Temple's inequality for a quartic single well

A particle on the line has H = −d²/dx² + V with V = 4x⁴ + x³/4 (ħ²/2m = 1). E₀ is its lowest energy. Enclose E₀ from the mean and variance of H in simple states, with a proved bound on the next level.

Bounds are rounded outwards (lower ones down, upper ones up), ρ is rounded down, and energy variances are rounded up. Gaps and percentages come from the rounded numbers as printed.

Let E₁ be the next level. The harmonic potential V₀ = 4x² has levels eₙ = 2(2n + 1). Since
  V − V₀ + 621/512 = 4x⁴ + x³/4 − 4x² + 621/512 = (x + 3/4)²[4(x − 23/32)² + 23/256] + 7x²/32 ≥ 0
min–max gives E₁ ≥ 6 − 621/512 = 2451/512.

If E₁ ≥ ρ, then (H − E₀)(H − ρ) ≥ 0, so a state of mean energy η < ρ and variance σ² gives Temple's bounds η − σ²/(ρ − η) ≤ E₀ ≤ η. Take ρ = 19/4.

For ψ = φ = e^(−5x²/4), (H − 2)ψ = (4x⁴ + x³/4 − 25x²/4 + 1/2)φ. Averaging over the normalized φ², x is Gaussian with mean 0 and variance 1/5, so ⟨x²⟩ = 1/5, ⟨x³⟩ = 0, ⟨x⁴⟩ = 3/25, ⟨x⁵⟩ = 0, ⟨x⁶⟩ = 3/25, ⟨x⁷⟩ = 0 and ⟨x⁸⟩ = 21/125. Then
  (ψ, (H − 2)ψ) = ⟨4x⁴ + x³/4 − 25x²/4 + 1/2⟩ = 12/25 − 5/4 + 1/2 = −27/100
  ‖(H − 2)ψ‖² = ⟨16x⁸ + 2x⁷ − 799x⁶/16 − 25x⁵/8 + 689x⁴/16 + x³/4 − 25x²/4 + 1/4⟩ = 336/125 − 2397/400 + 2067/400 − 5/4 + 1/4 = 863/1000
so η = 2 − 27/100 = 173/100 and σ² = 863/1000 − (27/100)² < 0.791. Thus E₀ ≥ 173/100 − 0.791/(19/4 − 173/100) = 5542/3775 > 1.468.

So 1.468 ≤ E₀ ≤ 1.730, a gap of 16% of the zero-point energy. Numerically (uncertified) E₀ ≈ 1.6819. On the same scale the lower bound misses it by 13%, and the upper by 2.9%. By Eckart's inequality this state has a squared overlap of at least (ρ − η)/(ρ − E₀) ≥ (151/50)/(19/4 − 1.468) ≥ 0.92 with the true one.